Seven quantum particles joined as a network of 11 bonds: bounds from springs

Seven distinguishable particles of mass 1 move in the one-dimensional continuum at zero total momentum. They are bonded along 12, 15, 23, 24, 25, 26, 27, 34, 45, 46, 57, and H = Σpᵢ²/2mᵢ + Σ_bonds v(r), with ħ = 1. Bound the ground-state energy E for v = ln r and v = r^(3/2).

Bounds are rounded outwards (lower ones down, upper ones up), and the constants in their formulas in the safe direction. Percentages come from the printed numbers.

If the kinetic energy is at least Σap², with each p conjugate to its bond, then E is at least the sum of the lowest levels e(a) of ap² + v. The naive split divides each particle's 1/2m equally among its bonds. Any springs kr²/2 on the bonds give a split that wastes nothing: if their ground state has ⟨r²⟩ = (1/2)D on a bond, then a = kD²/2 and p = Σₗ⟨rₗ·r⟩pₗ/⟨r²⟩ (optimized Hall–Post). In the tables D, a and e are rounded down in turn, and sums count each bond of a row. For k = 1 the normal modes' z = ω² solve (z − 2)²(z − 4)(z − 7)(z² − 7z + 8) = 0, and are 1.44, 2, 2, 4, 5.56, 7, so Σω = ΣD ≈ 11.03.
bonds | naive a | D | a
12, 23, 26, 27 | 1/4 + 1/12 = 1/3 | 1.030672 | 0.531142
15, 34, 46, 57 | 1/4 + 1/8 = 3/8 | 1.063589 | 0.565610
24, 25 | 1/12 + 1/8 = 5/24 | 0.847545 | 0.359166
45 | 1/8 + 1/8 = 1/4 | 0.959682 | 0.460494

For v = ln r, scaling gives e(a) ≥ −0.529838 + (ln a)/2. The best springs obey k ∝ 1/D, solved by iteration (0.06 s) and rounded.
bond | naive e | e at k = 1 | tuned k | D | a | e
12 (×4) | −1.0792 | −0.8463 | 0.78 | 1.1577 | 0.5227 | −0.8543
15 (×4) | −1.0203 | −0.8148 | 0.75 | 1.2018 | 0.5416 | −0.8365
24 (×2) | −1.3142 | −1.0419 | 1 | 0.9034 | 0.4080 | −0.9781
45 | −1.2230 | −0.9176 | 0.88 | 1.0270 | 0.4640 | −0.9138
Summing over bonds gives E ≥ −12.2494 (naive), −9.6458 (k = 1) and −9.6332 (tuned k). Parabolas α + 4.91 kr²/2 that touch v lie above it, so envelope theory gives Σα + (1/2)Σω ≤ −13.1158 + 4.9643 × √4.91, and E ≤ −2.1156. A Gaussian with variances sD has ⟨H⟩ ≤ 1.2411/s + 5.5 ln s − 6.4145, so E ≤ −9.1026 at s = 0.226. Write it as exp(−ρ²/4s). Any function of this hyperradius ρ sees at most −0.82740∇² + 11 ln ρ − 15.302 in 6 dimensions, the operator that reproduces those terms, so E ≤ −9.2444.
Thus −9.6332 ≤ E ≤ −9.2444. Relative to ⟨T⟩ = 5.5, the three splits fall short by 55%, 7.3% and 7.1%, and the envelope misses by 130%. Tuning the springs closes 3% of the gap left at k = 1.

For v = r^(3/2), scaling gives e(a) ≥ 1.00118 a^(3/7). The best springs obey k ∝ 1/D^(1/4), solved by iteration (0.06 s) and rounded.
bond | naive e | e at k = 1 | tuned k | D | a | e
12 (×4) | 0.6252 | 0.763387 | 0.95 | 1.056101 | 0.529790 | 0.762554
15 (×4) | 0.6575 | 0.784238 | 0.94 | 1.091856 | 0.560310 | 0.781080
24 (×2) | 0.5111 | 0.645541 | 1 | 0.859783 | 0.369613 | 0.653523
45 | 0.5526 | 0.718091 | 0.97 | 0.974801 | 0.460864 | 0.718338
Summing over bonds gives E ≥ 6.7056 (naive), 8.199673 (k = 1) and 8.199920 (tuned k). Parabolas α + 2.02 kr²/2 that touch v lie above it, so envelope theory gives Σα + (1/2)Σω ≤ 1.2875 + 5.3919 × √2.02, and E ≤ 8.9509. A Gaussian with variances sD has ⟨H⟩ ≤ 1.34797/s + 9.63802 s^(3/4), so E ≤ 8.2119 at s = 0.383. Functions of its hyperradius see at most −0.898647∇² + 2.59138 ρ^(3/2) in 6 dimensions, so E ≤ 8.2079.
Thus 8.199920 ≤ E ≤ 8.2079. Relative to the best upper bound, the three splits fall short by 18%, 0.10% and 0.097%, and the envelope misses by 9.1%. Tuning the springs closes 3% of the gap left at k = 1.